The order of the low levels of He₅⁸⁺ (line, R = 1.25 bohr)

Two electrons move in the continuum around fixed nuclei: He(1), He(2), He(3), He(4) and He(5) lie on a line in that order, with spacing R, where R = 1.25. In atomic units Ĥ = h₁ + h₂ + 1/r₁₂, with h = −∇²/2 − 2/r_He(1) − 2/r_He(2) − 2/r_He(3) − 2/r_He(4) − 2/r_He(5). Energies omit the nuclear repulsion, 4·4/1.25 + 3·4/2.5 + 2·4/3.75 + 4/5 ≈ 20.533. The point group is D∞h, of whose rotations about the z axis only multiples of 45° are used to sort the states. Levels are numbered 1¹Σg⁺, 2¹Σg⁺, … in each sector. How much of their order can be proved?

Bounds are rounded outwards (lower ones down, upper ones up). Gaps come from the printed numbers.

The states of h below −2.4 are counted by the eigenvalues above 1 of its Birman–Schwinger kernel. Expanding that in 3250 Sturmians, with a bound on the rest, shows that eigenvalue number 24 is at most 0.99, so there are only 23: 5×σg + 4×σu + 3×πu + 2×πg + δg + δu. Gaussian orbitals |i⟩ approximate those, and 2×σg + 2×σu + πg + πu more allow for correlation. Bounds on their residuals prove h ≥ Σ eᵢ|i⟩⟨i| − 2.4(1 − P), where P projects on all 31. These are the main ones used below, with their radius about the centre of charge, their mean inverse distance from each kind of centre (which shows where they sit) and their e:

orbital | √⟨r²⟩ | ⟨1/r_He(1)⟩ | ⟨1/r_He(2)⟩ | ⟨1/r_He(3)⟩ | e
1σg | 1.05 | 0.46 | 1.02 | 1.63 | −7.074
1σu | 1.58 | 0.62 | 1.24 | 0.75 | −6.467
2σg | 1.80 | 0.76 | 0.88 | 1.13 | −5.809
2σu | 2.34 | 1.07 | 0.68 | 0.56 | −4.963
3σg | 2.2 | 0.94 | 0.86 | 0.82 | −4.547
1πu | 1.5 | 0.40 | 0.65 | 0.83 | −4.253

Without repulsion a configuration has its bare energy, the sum of its e. A state with an electron outside P is only known to lie above −7.074 − 2.4 = −9.474, a ceiling on every bound from these orbitals. Bazley's projection restores part of the repulsion: by Cauchy–Schwarz, 1/r₁₂ is at least the operator that is (Q r₁₂ Q)⁻¹ on a set Q of configurations and 0 elsewhere, so that replacement lowers every level. Here Q holds all 961 products, and the true Ĥ in the same space gives upper bounds (95 s). Each gap is relative to the level's distance below the one-electron ion at −7.073.

level | leading configuration (uncertified) | its bare energy | lower | upper | gap
1¹Σg⁺ | (1σg)² 88% | −7.074 − 7.074 = −14.148 | −13.302 | −13.264 | 0.61%
1³Σu⁺ | 1σg 1σu 98% | −7.074 − 6.467 = −13.541 | −13.031 | −13.022 | 0.15%
1¹Σu⁺ | 1σg 1σu 91% | −7.074 − 6.467 = −13.541 | −12.667 | −12.621 | 0.83%
1³Σg⁺ | 1σg 2σg 97% | −7.074 − 5.809 = −12.883 | −12.326 | −12.313 | 0.25%
2¹Σg⁺ | (1σu)² 58% | −6.467 − 6.467 = −12.934 | −12.324 | −12.275 | 0.94%
3¹Σg⁺ | 1σg 2σg 57% | −7.074 − 5.809 = −12.883 | −11.940 | −11.876 | 1.3%
2³Σu⁺ | 1σu 2σg 95% | −6.467 − 5.809 = −12.276 | −11.804 | −11.790 | 0.30%
3³Σu⁺ | 1σg 2σu 96% | −7.074 − 4.963 = −12.037 | −11.560 | −11.547 | 0.29%
2¹Σu⁺ | 1σg 2σu 57% | −7.074 − 4.963 = −12.037 | −11.544 | −11.494 | 1.1%
3¹Σu⁺ | 1σu 2σg 61% | −6.467 − 5.809 = −12.276 | −11.352 | −11.283 | 1.6%
2³Σg⁺ | 1σg 3σg 71% | −7.074 − 4.547 = −11.621 | −11.120 | −11.100 | 0.50%
4¹Σg⁺ | 1σu 2σu 47% | −6.467 − 4.963 = −11.430 | −11.056 | −11.011 | 1.1%
5¹Σg⁺ | (2σg)² 52% | −5.809 − 5.809 = −11.618 | −11.009 | −10.939 | 1.8%
3³Σg⁺ | 1σu 2σu 71% | −6.467 − 4.963 = −11.430 | −10.908 | −10.883 | 0.66%
1³Πu | 1σg 1πu 97% | −7.074 − 4.253 = −11.327 | −10.728 | −10.705 | 0.63%
1¹Πu | 1σg 1πu 93% | −7.074 − 4.253 = −11.327 | −10.651 | −10.603 | 1.4%

The same calculation puts every other level at −10.583 or above, so exactly 8·1 + 1·2 + 6·3 + 1·6 = 34 states lie lower, counting each level's spin and spatial degeneracy. The proved order is 1¹Σg⁺ < 1³Σu⁺ < 1¹Σu⁺ < {1³Σg⁺, 2¹Σg⁺} < 3¹Σg⁺ < 2³Σu⁺ < 3³Σu⁺ < 2¹Σu⁺ < 3¹Σu⁺ < 2³Σg⁺ < 4¹Σg⁺ < 5¹Σg⁺ < 3³Σg⁺ < 1³Πu < 1¹Πu, with overlapping enclosures in braces. Repulsion puts 2¹Σu⁺ below 3¹Σu⁺, although 1σg 2σu starts 0.239 above 1σu 2σg.

Separate Temple–Lehmann bounds with correlated Gaussians narrow 1¹Σg⁺ to [−13.268616, −13.268421], 1³Σu⁺ to [−13.023235, −13.023121], 1¹Σu⁺ to [−12.626784, −12.626553], 2³Σu⁺ to [−11.7944, −11.7912] and 3³Σu⁺ to [−11.5535, −11.5488].

Where one configuration makes up at least half of both a triplet and a singlet of the same symmetry, the best of these enclosures test Hund's rule. The means are those of the pure configuration in each spin:

configuration | levels | ⟨r₁₂⟩ | ⟨1/r₁₂⟩ | singlet − triplet | lower level
1σg 1σu | 1³Σu⁺, 1¹Σu⁺ | 2.14, 1.29 | 0.544, 1.06 | [0.396337, 0.396682] | triplet
1σg 2σg | 1³Σg⁺, 3¹Σg⁺ | 1.96, 1.76 | 0.596, 0.980 | [0.373, 0.450] | triplet
1σu 2σg | 2³Σu⁺, 3¹Σu⁺ | 2.67, 1.50 | 0.489, 0.977 | [0.4392, 0.5114] | triplet
1σg 2σu | 3³Σu⁺, 2¹Σu⁺ | 2.38, 2.33 | 0.507, 0.634 | [0.0048, 0.0595] | triplet
1σg 1πu | 1³Πu, 1¹Πu | 1.80, 1.62 | 0.654, 0.806 | [0.054, 0.125] | triplet